Josephson array at offset charge 1/2 on the rectangular lattice: moment bootstrap

On the infinite rectangular lattice, each site has a phase θ and an integer charge n = −i∂/∂θ. A site has 2 horizontal bonds and 2 vertical bonds. With ν = n − 1/2 and θ_ij = θ_i − θ_j,
H = ½ Σ ν_i² − 0.2 Σ_horizontal cos θ_ij − 0.05 Σ_vertical cos θ_ij.
Bound the ground-state energy per site, e.

Bounds and proved ranges are rounded outwards (lower ends down, upper ends up). Gaps come from the rounded bounds.

A first lower bound is an uncertainty relation. Let C + iS = 0.2 Σ_horizontal exp i(θ − θ_j) + 0.05 Σ_vertical exp i(θ − θ_j) around a site, so that C² + S² ≤ 1/4. For A = ν − i(3/4)S, A†A ≥ 0 reads ν² ≥ ¾C − (9/16)S². A site's energy is at least ½ν² − ½C ≥ (9/32)C² − (1/8)C − 9/128, so e ≥ −97/1152. Using instead ν² ≥ 1/4 and C ≤ 1/2 gives −1/8.

Trial states give the upper bounds 0.0457 from a mean-field product with ⟨n⟩ = 0.50 and |⟨exp iθ⟩| = 0.62; 0.0385 from a product of clusters of 4 sites.

The bootstrap works with the moments of a large periodic lattice's ground state, which stays a ground state when averaged over the space group, complex conjugation, the global phase and (θ, ν) → (−θ, −ν). Let 1 be a neighbour of site 0 across a horizontal bond and 2 be a neighbour across a vertical bond, with a prime for another such neighbour, and average over the choices. Products are Weyl-ordered. Then
e = ½⟨ν²⟩ − 0.2⟨cos(θ₀ − θ₁)⟩ − 0.05⟨cos(θ₀ − θ₂)⟩.
Minimizing this under constraints that the ground state obeys gives a lower bound. For any operators O, the matrix ⟨O†O′⟩ is positive (positivity), and ⟨[H, O]⟩ = 0 (stationarity). As no O can lower the energy, the matrix G(O, O′) = ½⟨O†[H, O′] + O′†[H, O]⟩ is positive too (stability). For example,
⟨[H, ν₀ exp i(θ₀ − θ₁)]⟩ = −0.1 − 0.1⟨cos(θ₁ − θ₁′)⟩ − 0.05⟨cos(θ₁ − θ₂)⟩ − ⟨ν₀ν₁ cos(θ₀ − θ₁)⟩ + ⟨ν₀² cos(θ₀ − θ₁)⟩ + 0.1⟨cos(2θ₀ − 2θ₁)⟩ + 0.1⟨cos(2θ₀ − θ₁ − θ₁′)⟩ + 0.05⟨cos(2θ₀ − θ₁ − θ₂)⟩ = 0
⟨[H, ν₀ exp i(θ₀ − θ₂)]⟩ = −0.025 − 0.2⟨cos(θ₁ − θ₂)⟩ − 0.025⟨cos(θ₂ − θ₂′)⟩ − ⟨ν₀ν₂ cos(θ₀ − θ₂)⟩ + ⟨ν₀² cos(θ₀ − θ₂)⟩ + 0.025⟨cos(2θ₀ − 2θ₂)⟩ + 0.2⟨cos(2θ₀ − θ₁ − θ₂)⟩ + 0.025⟨cos(2θ₀ − θ₂ − θ₂′)⟩ = 0
G(ν, ν) = 0.2⟨cos(θ₀ − θ₁)⟩ + 0.05⟨cos(θ₀ − θ₂)⟩
G(exp(iθ), exp(iθ)) = 1/2
G(ν exp(iθ), ν exp(iθ)) = 1/8 + (3/2)⟨ν²⟩ + 0.2⟨cos(θ₀ − θ₁)⟩ + 0.05⟨cos(θ₀ − θ₂)⟩
G(exp(iθ), ν exp(iθ)) = 1/4 + ⟨ν²⟩

The first rung is positivity for the operators 1, ν₀, and ν_j and exp ±iθ_0j for the 4 neighbours j of site 0. Later rungs add stationarity and stability, which grow with the moments in use, and these groups of operators (not counting any that the first rung has):
phases (25 operators): exp iθ within three steps
far (32 operators): ν and exp iθ_ij on bonds with an end within one step
two-step (28 operators): exp iθ_ik for two-step paths ijk that contain site 0
doubles (44 operators): exp 2iθ_ij on bonds at site 0, and exp ±i(θ_ji + θ_jk) for paths ijk that contain site 0
kicks (26 operators): exp iθ_i times 1, ν_i, ν_j or exp iθ_ij on the same bonds
currents (16 operators): ν_i exp ±iθ_ij there
integers: ⟨O†N(N − 1)O′⟩ is positive for phase factors O, as N = n₀ or n₀ + n_j is a whole number
Each dual certificate is checked in interval arithmetic. Its residual is controlled by a priori bounds from ⟨ν²⟩ ≤ 0.76, which holds because e is at most the energy of n = 0.

Each row keeps the earlier constraints. Where there was a choice, the first column shows the gap that each candidate would leave, and the best was taken. Gaps to 0.0385 are relative to the best trial state's gain over the state n = 0, which is 1/8 − 0.0385 = 0.0865.
gap if added | added | moments | largest matrix | e ≥ | gap | seconds (other candidates excluded)
– | first rung | 16 | 14 | −0.0637 | 118% | 0.02
phases 118%, far 112%, two-step 102%, doubles 94%, kicks 85%, currents 85%, integers 81%, stationarity 118%, stability 118% | integers | 77 | 14 | −0.0316 | 81% | 0.03
phases 81%, far 74%, two-step 69%, doubles 60%, kicks 38%, currents 35%, stationarity 79%, stability 81% | currents | 87 | 30 | 0.0086 | 35% | 0.05
phases 31%, far 28%, two-step 23%, doubles 30%, kicks 30%, stationarity 34%, stability 33% | two-step | 271 | 58 | 0.0188 | 23% | 0.2
phases 23%, far 22%, doubles 22%, kicks 23%, stationarity 23%, stability 23% | far | 361 | 90 | 0.0195 | 22% | 0.3
phases 22%, doubles 21%, kicks 22%, stationarity 21%, stability 22% | doubles | 627 | 134 | 0.0206 | 21% | 1
phases 21%, kicks 21%, stationarity 20%, stability 20% | stationarity | 627 | 134 | 0.0214 | 20% | 0.9
phases 20%, kicks 20%, stability 19% | stability | 831 | 134 | 0.0218 | 19% | 2
phases 19%, kicks 19% | phases | 844 | 134 | 0.0218 | 19% | 2
– | kicks | 993 | 134 | 0.0222 | 19% | 4
The last rung has 99 stationarity equations. Its gap is 73% without integers, 21% without currents, 20% without two-step, 20% without doubles and still 19% without any one of far, kicks, phases, stationarity or stability.

Some optimal moments of the first and last rungs follow. They are uncertified, and quantities at an optimum use their unrounded values. Extremizing a moment on the last rung, with the energy held below the best trial state's, proves a range for it. A dash marks a first-rung moment that isn't in e, or a range that wasn't calculated.
moment | first rung | last rung | proved range
⟨ν²⟩ | 0.087 | 0.278 | 0.258 to 0.331
⟨cos(θ₀ − θ₁)⟩ | 0.44 | 0.48 | 0.36 to 0.53
⟨cos(θ₀ − θ₂)⟩ | 0.39 | 0.40 | −0.02 to 0.49
⟨ν₀ν₁⟩ | – | −0.080 | –
⟨cos(2θ₀ − 2θ₁)⟩ | – | 0.033 | –
At the last optimum, G(exp(iθ), ν exp(iθ))² ≤ G(exp(iθ), exp(iθ)) G(ν exp(iθ), ν exp(iθ)) reads 0.528² ≤ 0.500 × 0.658. In all, 0.0222 ≤ e ≤ 0.0385.

With integers, currents, two-step, far and doubles added, at other Josephson couplings:
factor | e ≥ | trial state's e | ⟨ν²⟩
1/4 | 0.1017 | 0.1067 | 0.249 to 0.271
1/2 | 0.0766 | 0.0861 | 0.249 to 0.301
2 | −0.110 | −0.078 | 0.25 to 0.52
4 | −0.418 | −0.362 | 0.30 to 0.83